H₄³⁺ as a square, lowest π state: a lower bound from the local energy, built term by term

An electron moves around these fixed nuclei, with positions (x, y, z) in bohr:
  1: charge 1 at (4, 4, 0)
  2: charge 1 at (−4, 4, 0)
  3: charge 1 at (−4, −4, 0)
  4: charge 1 at (4, −4, 0)
E is the lowest level that is odd in z. In atomic units, without the constant repulsion between the nuclei, H = −∇²/2 + V, where V is the sum over the nuclei of −(charge)/(distance from the nucleus). The lowest such state is χ = z times a positive function, as it has no nodes beyond those that its symmetry forces. Since ∇²χ = 0, ∇²(χf) = χΔf, where Δf = ∇²f + 2∇χ·∇f/χ.
A variational calculation with many Gaussians gives E ≈ −0.4965 (computed). The task is to prove a lower bound without a basis set.

Terms that are alike share a coefficient, and are written as sums:
  Σ is over all the nuclei
  Σ_K is over the pairs (1, 2), (1, 4), (2, 3) and (3, 4), 8.0 apart
  Σ_L is over the pairs (1, 3) and (2, 4), 11 apart
  Σ_T is over the triples (1, 2, 3), (1, 4, 3), (2, 1, 4) and (2, 3, 4)
Inside a sum, a, b and d are the electron's distances from the first, second and third nucleus. So |∇a| = 1 and Δa = 4/a, and c = ∇a·∇b is the cosine of the angle between the directions to the two nuclei. Also r² = x² + y² + z².

The local energy of φ = χ exp(−S) is
  W = Hφ/φ = V + ΔS/2 − |∇S|²/2.
For any state ψ of this symmetry, integration by parts gives ⟨ψ|H − W|ψ⟩ = ∫|∇ψ − ψ∇φ/φ|²/2 ≥ 0, so E ≥ inf W (Barta's inequality). Here S must be finite inside the region. It may have cusps, but no kink across a surface, which would add a delta function to W. W is concave in the coefficients of S, so optimizing them is a convex problem with one constraint for each configuration, and only a few constraints are active. Adding a multiple of f to S changes W at the rate Δf/2 − ∇S·∇f. It can raise the best bound by at most its coefficient times the sum of these rates, weighted by the active constraints' Lagrange multipliers. Limits are for ε → 0⁺. Where W diverges, the constraint is that its leading coefficient is not negative, and the rates are those of that coefficient. The rates use the printed coefficients. Multipliers and optimized values are only computed. The multipliers add up to 1, apart from those where W diverges, and negligible ones are left out. “Proved” means that W ≥ the bound was verified for all configurations by interval arithmetic on boxes, with 1/r as a coordinate far away, and with each pole bounded through its coefficient. Proved bounds are rounded down, and the gaps and their percentages come from the bounds and E as printed.

Start with S = α Σ(a), a product of orbitals on all the nuclei. W's poles at the nuclei must not be negative, so α ≥ 1/2. But far away all the ∇a are parallel, so |∇S|² tends to at least 4, and the best bound is only −2. S needs each cusp only near its own nucleus.

Each new term comes from a scan of simple ones, with additive constants sized from the variational calculation. Every candidate in turn is added, with all the coefficients roughly optimized, and one is picked by how close its bound comes to the computed E, with a penalty for a long formula. The other candidates shown are sampled afterwards, favouring those that gain, but leaving out any that beat it or nearly tie. Pairs of the candidates shown are tried too, though some may be skipped. A pair is kept only if it looks clearly better than those tried that include the term picked and have no tiny coefficient. The search also tries dropping a term that it added earlier, or changing any additive constant in it. These tries are reported only when they are adopted.

Round 1. About 100 candidates are tried for a term βf, including these:
  f = Σ_K((a − b)²), Δf = Σ_K(20 − 8a/b − 8b/a − 4c).
  f = ln(Σ(exp(−a))), for which, with m for the sum, ∇m = Σ((−exp(−a))∇a), Δm = Σ((1 − 4/a) exp(−a)) and Δf = Δm/m − |∇m|²/m².
  f = Σ_L(ab/(a + b)), Δf = Σ_L(4a/(b(a + b)) + 4b/(a(a + b)) + 2c/(a + b) − 2a(3 + c)/(a + b)² − 2b(3 + c)/(a + b)² + 4ab(1 + c)/(a + b)³).
  f = Σ_K(1/(50 + ab)), Δf = Σ_K(−4a/(b(50 + ab)²) − 4b/(a(50 + ab)²) − 2c/(50 + ab)² + 2a²/(50 + ab)³ + 2b²/(50 + ab)³ + 4abc/(50 + ab)³).
  f = x²y²/(5 + r²)², Δf = 2x²/(5 + r²)² + 2y²/(5 + r²)² − 52x²y²/(5 + r²)³ + 24r²x²y²/(5 + r²)⁴.
  f = √(50 + r²), Δf = 5/√(50 + r²) − r²/((50 + r²)√(50 + r²)).
  f = Σ_K(ln(50 + (a − b)²)), Δf = Σ_K(8(a − b)/(a(50 + (a − b)²)) − 8(a − b)/(b(50 + (a − b)²)) + 4(1 − c)/(50 + (a − b)²) + 8(a − b)²(c − 1)/(50 + (a − b)²)²).
With all the coefficients optimized again:
  f | best β | bound
  Σ_K((a − b)²) | −0.011 | −0.511
  ln(Σ(exp(−a))) | −0.38 | −0.588
  Σ_L(ab/(a + b)) | 0.67 | −0.570
  Σ_K(1/(50 + ab)) | −160 | −0.542
  x²y²/(5 + r²)² | no gain (meaning under about 1% of what is left to gain)
  √(50 + r²) | −1.9 | −0.547
  Σ_K(ln(50 + (a − b)²)) | −0.97 | −0.557
Keep Σ_K((a − b)²), so that S = α Σ(a) + β Σ_K((a − b)²).
With β = −0.011 and α = 0.205, E ≥ −0.5118 is proved, which leaves a gap of 0.015 to the computed E.
At the optimum, the active constraints are:
  (1) (0, 0, 3.2), 6.5 from nuclei 1, 2, 3 and 4: multiplier 0.59
  (2) (4.7, 4.6, 2.3), 2.5 from nucleus 1: multiplier 0.41

Round 2. About 90 candidates are tried for a term γf, including these:
  f = Σ_L(ln(a + b)), Δf = Σ_L(4/(a(a + b)) + 4/(b(a + b)) − 2(1 + c)/(a + b)²).
  f = Σ_L((a − b)⁴), Δf = Σ_L(16(a − b)³/a − 16(a − b)³/b + 24(1 − c)(a − b)²).
  f = x²y²/(50 + r²)³, Δf = 2x²/(50 + r²)³ + 2y²/(50 + r²)³ − 78x²y²/(50 + r²)⁴ + 48r²x²y²/(50 + r²)⁵.
  f = Σ_T(abd/(a + b + d)³).
  f = x²y²/(50 + r²)², Δf = 2x²/(50 + r²)² + 2y²/(50 + r²)² − 52x²y²/(50 + r²)³ + 24r²x²y²/(50 + r²)⁴.
With all the coefficients optimized again:
  f | rates at (1), (2) | weighted sum | best γ | bound
  Σ_L(ln(a + b)) | 0.028, −0.052 | −0.0048 | −0.10 | −0.5111
  Σ_L((a − b)⁴) | 0, −1500 | −620 | −0.0000050 | −0.5099
  x²y²/(50 + r²)³ | 0, −0.000097 | −0.000040 | −240 | −0.5047
  Σ_T(abd/(a + b + d)³) | −0.0035, 0.00074 | −0.0018 | −1.7 | −0.5096
  x²y²/(50 + r²)² | 0, −0.010 | −0.0041 | −3.1 | −0.5044
Keep x²y²/(50 + r²)², so that S = α Σ(a) + β Σ_K((a − b)²) + γx²y²/(50 + r²)².
With γ = −3, β = −0.0094 and α = 0.204, E ≥ −0.5046 is proved, which leaves a gap of 0.0081.
At the optimum, the active constraints are:
  (1) (2.1, 2.1, 3.9), 4.7 from nucleus 1: multiplier 0.96
  (2) (4.2, 4.2, 0.5), 0.57 from nucleus 1: multiplier 0.04

Round 3. About 90 candidates are tried for a term δf, including these:
  f = 1/Σ(a), for which, with m for the sum, ∇m = Σ((1)∇a), Δm = Σ(4/a) and Δf = 2|∇m|²/m³ − Δm/m².
  f = Σ(√(50 + a²)), Δf = Σ(5/√(50 + a²) − a²/((50 + a²)√(50 + a²))).
  f = Σ_K(ab/(10 + a + b)), Δf = Σ_K(4a/(b(10 + a + b)) + 4b/(a(10 + a + b)) + 2c/(10 + a + b) − 2a(3 + c)/(10 + a + b)² − 2b(3 + c)/(10 + a + b)² + 4ab(1 + c)/(10 + a + b)³).
  f = Σ_K(ln(a² + b²)), Δf = Σ_K(20/(a² + b²) − 4a²/(a² + b²)² − 4b²/(a² + b²)² − 8abc/(a² + b²)²).
Two more from the sample are left out, because their weighted sums of rates are unreliable.
With all the coefficients optimized again:
  f | rates at (1), (2) | weighted sum | best δ | bound
  1/Σ(a) | 0.00035, −0.0025 | 0.00024 | 8.7 | −0.5024
  Σ(√(50 + a²)) | 0.031, −0.062 | 0.027 | 0.071 | −0.5036
  Σ_K(ab/(10 + a + b)) | −0.055, 2.2 | 0.035 | 0.22 | −0.4998
  Σ_K(ln(a² + b²)) | −0.048, −0.056 | −0.048 | −0.089 | −0.5003
Keep Σ_K(ab/(10 + a + b)), so that S = α Σ(a) + β Σ_K((a − b)²) + γx²y²/(50 + r²)² + δ Σ_K(ab/(10 + a + b)).
With δ = 0.22, γ = −3.4, β = −0.00654 and α = 0.1093, E ≥ −0.4999 is proved, which leaves a gap of 0.0034.
At the optimum, the active constraints are:
  (1) (4.9, 0, 4.5), 6.1 from nuclei 1 and 4: multiplier 0.44
  (2) (3.83, 3.83, 2.14), 2.2 from nucleus 1: multiplier 0.22
  (3) (0.9, 0, 0), 5.1 from nuclei 1 and 4: multiplier 0.19
  (4) (3.1, 3.1, 3.2), 3.4 from nucleus 1: multiplier 0.15

Round 4. About 80 candidates are tried for a term ηf, including these:
  f = z²/(50 + r²), Δf = 6/(50 + r²) − 18z²/(50 + r²)² + 8r²z²/(50 + r²)³.
  f = ln(Σ(1/(10 + a)⁴)), for which, with m for the sum, ∇m = Σ((−4/(10 + a)⁵)∇a), Δm = Σ(20/(10 + a)⁶ − 16/(a(10 + a)⁵)) and Δf = Δm/m − |∇m|²/m².
  f = ln(Σ(1/(2 + a)⁴)), for which, with m for the sum, ∇m = Σ((−4/(2 + a)⁵)∇a), Δm = Σ(20/(2 + a)⁶ − 16/(a(2 + a)⁵)) and Δf = Δm/m − |∇m|²/m².
  f = z²/(5 + r²), Δf = 6/(5 + r²) − 18z²/(5 + r²)² + 8r²z²/(5 + r²)³.
  f = ln(Σ(exp(−a))).
With all the coefficients optimized again:
  f | rates at (1), (2), (3), (4) | weighted sum | best η | bound
  z²/(50 + r²) | −0.017, 0.0069, 0.059, −0.0087 | 0.0039 | 0.23 | −0.4991
  ln(Σ(1/(10 + a)⁴)) | 0.0529, −0.0631, −0.0522, 0.00537 | 0.00028 | no gain
  ln(Σ(1/(2 + a)⁴)) | 0.136, −0.247, −0.0235, 0.0180 | 0.0037 | no gain
  z²/(5 + r²) | −0.016, 0.016, 0.52, −0.018 | 0.093 | 0.0045 | −0.4997
  ln(Σ(exp(−a))) | 0.32, −0.42, 0.074, −0.13 | 0.043 | 0.0014 | −0.4998
Keep z²/(50 + r²), so that S = α Σ(a) + β Σ_K((a − b)²) + γx²y²/(50 + r²)² + δ Σ_K(ab/(10 + a + b)) + ηz²/(50 + r²).
With η = 0.2, δ = 0.38, γ = −3.3, β = −0.0045 and α = 0.0364, E ≥ −0.4993 is proved, which leaves a gap of 0.0028.
At the optimum, the active constraints are:
  (1) (1.98, 1.98, 3.06), 4.2 from nucleus 1: multiplier 0.55
  (2) (3.8, 3.8, 2), 2.0 from nucleus 1: multiplier 0.22
  (3) (0, 8.4, 4.9), 7.7 from nuclei 1 and 2: multiplier 0.19
  (4) (1.9, 0, 2.1), 5.0 from nuclei 1 and 4: multiplier 0.04

Round 5. About 70 candidates are tried for a term ζf, including these:
  f = Σ_L(1/(a² + b²)), Δf = Σ_L(−20/(a² + b²)² + 8a²/(a² + b²)³ + 8b²/(a² + b²)³ + 16abc/(a² + b²)³).
  f = Σ_K(1/(50 + ab)).
  f = Σ_L(ln(50 + (a − b)²)), Δf = Σ_L(8(a − b)/(a(50 + (a − b)²)) − 8(a − b)/(b(50 + (a − b)²)) + 4(1 − c)/(50 + (a − b)²) + 8(a − b)²(c − 1)/(50 + (a − b)²)²).
  f = Σ_K(1/(5 + ab)), Δf = Σ_K(−4a/(b(5 + ab)²) − 4b/(a(5 + ab)²) − 2c/(5 + ab)² + 2a²/(5 + ab)³ + 2b²/(5 + ab)³ + 4abc/(5 + ab)³).
With all the coefficients optimized again:
  f | rates at (1), (2), (3), (4) | weighted sum | best ζ | bound
  Σ_L(1/(a² + b²)) | −0.00028, 0.00026, 0.00075, −0.0018 | −0.000026 | no gain
  Σ_K(1/(50 + ab)) | −0.00024, −0.0011, 0.0017, −0.0011 | −0.000095 | −9.4 | −0.49870
  Σ_L(ln(50 + (a − b)²)) | 0.043, −0.045, −0.042, 0.067 | 0.0085 | 0.020 | −0.49905
  Σ_K(1/(5 + ab)) | 0.0010, −0.0023, 0.0042, −0.0027 | 0.00073 | no gain
Keep Σ_K(1/(50 + ab)), so that S = α Σ(a) + β Σ_K((a − b)²) + γx²y²/(50 + r²)² + δ Σ_K(ab/(10 + a + b)) + ηz²/(50 + r²) + ζ Σ_K(1/(50 + ab)).
With ζ = −9, η = 0.6, δ = 0.74, γ = −3.1, β = 0.00076 and α = −0.1398, E ≥ −0.4988 is proved, which leaves a gap of 0.0023.
At the optimum, the active constraints are:
  (1) (0, 2.91, 3.75), 5.6 from nuclei 1 and 2: multiplier 0.43
  (2) (3.62, 3.62, 2.52), 2.6 from nucleus 1: multiplier 0.38
  (3) (0, 2.8, 0), 4.2 from nuclei 1 and 2: multiplier 0.1
  (4) (11.3, 0, 0), 8.3 from nuclei 1 and 4: multiplier 0.09

Round 6. The term Σ_K((a − b)²) now adds little, as the others alone can reach −0.49871.
Drop it, so that S = α Σ(a) + γx²y²/(50 + r²)² + δ Σ_K(ab/(10 + a + b)) + ηz²/(50 + r²) + ζ Σ_K(1/(50 + ab)).
With ζ = −8, η = 0.53, δ = 0.69, γ = −3.1 and α = −0.1154, E ≥ −0.4989 is proved, which leaves a gap of 0.0024.
At the optimum, the active constraints are:
  (1) (0, 2.9, 3.5), 5.4 from nuclei 1 and 2: multiplier 0.44
  (2) (3.6, 3.6, 2.5), 2.6 from nucleus 1: multiplier 0.4
  (3) (11.3, 0, 0), 8.3 from nuclei 1 and 4: multiplier 0.09
  (4) (2.6, 0, 0), 4.2 from nuclei 1 and 4: multiplier 0.07

Round 7. About 55 candidates are tried for a term βf, including these:
  f = ln(Σ(1/(2 + a)⁴)).
  f = Σ_K(ln(50 + (a − b)²)).
  f = Σ_L(ab/(1 + a + b)), Δf = Σ_L(4a/(b(1 + a + b)) + 4b/(a(1 + a + b)) + 2c/(1 + a + b) − 2a(3 + c)/(1 + a + b)² − 2b(3 + c)/(1 + a + b)² + 4ab(1 + c)/(1 + a + b)³).
  f = ln(Σ(1/(2 + a))), for which, with m for the sum, ∇m = Σ((−1/(2 + a)²)∇a), Δm = Σ(2/(2 + a)³ − 4/(a(2 + a)²)) and Δf = Δm/m − |∇m|²/m².
  f = ln(Σ(exp(−0.5a))), for which, with m for the sum, ∇m = Σ((−0.5 exp(−0.5a))∇a), Δm = Σ((0.25 − 2/a) exp(−0.5a)) and Δf = Δm/m − |∇m|²/m².
  f = Σ_L(1/(a² + b²)).
The rates are left out, because not all their weighted sums are reliable.
With all the coefficients optimized again:
  f | best β | bound
  ln(Σ(1/(2 + a)⁴)) | no gain
  Σ_K(ln(50 + (a − b)²)) | −0.011 | −0.49868
  Σ_L(ab/(1 + a + b)) | −0.021 | −0.49868
  ln(Σ(1/(2 + a))) | 0.35 | −0.49830
  ln(Σ(exp(−0.5a))) | −0.014 | −0.49867
  Σ_L(1/(a² + b²)) | 1.5 | −0.49864
Keep ln(Σ(1/(2 + a))), so that S = α Σ(a) + γx²y²/(50 + r²)² + δ Σ_K(ab/(10 + a + b)) + ηz²/(50 + r²) + ζ Σ_K(1/(50 + ab)) + β ln(Σ(1/(2 + a))).
With β = 0.36, ζ = −17.4, η = 0.484, δ = 0.71, γ = −2.93 and α = −0.1249, E ≥ −0.49837 is proved, which leaves a gap of 0.0019.

In all, S = −0.1249 Σ(a) − 2.93x²y²/(50 + r²)² + 0.71 Σ_K(ab/(10 + a + b)) + 0.484z²/(50 + r²) − 17.4 Σ_K(1/(50 + ab)) + 0.36 ln(Σ(1/(2 + a)))
gives E ≥ −0.49837. The gap is 0.38% of the binding energy, −E.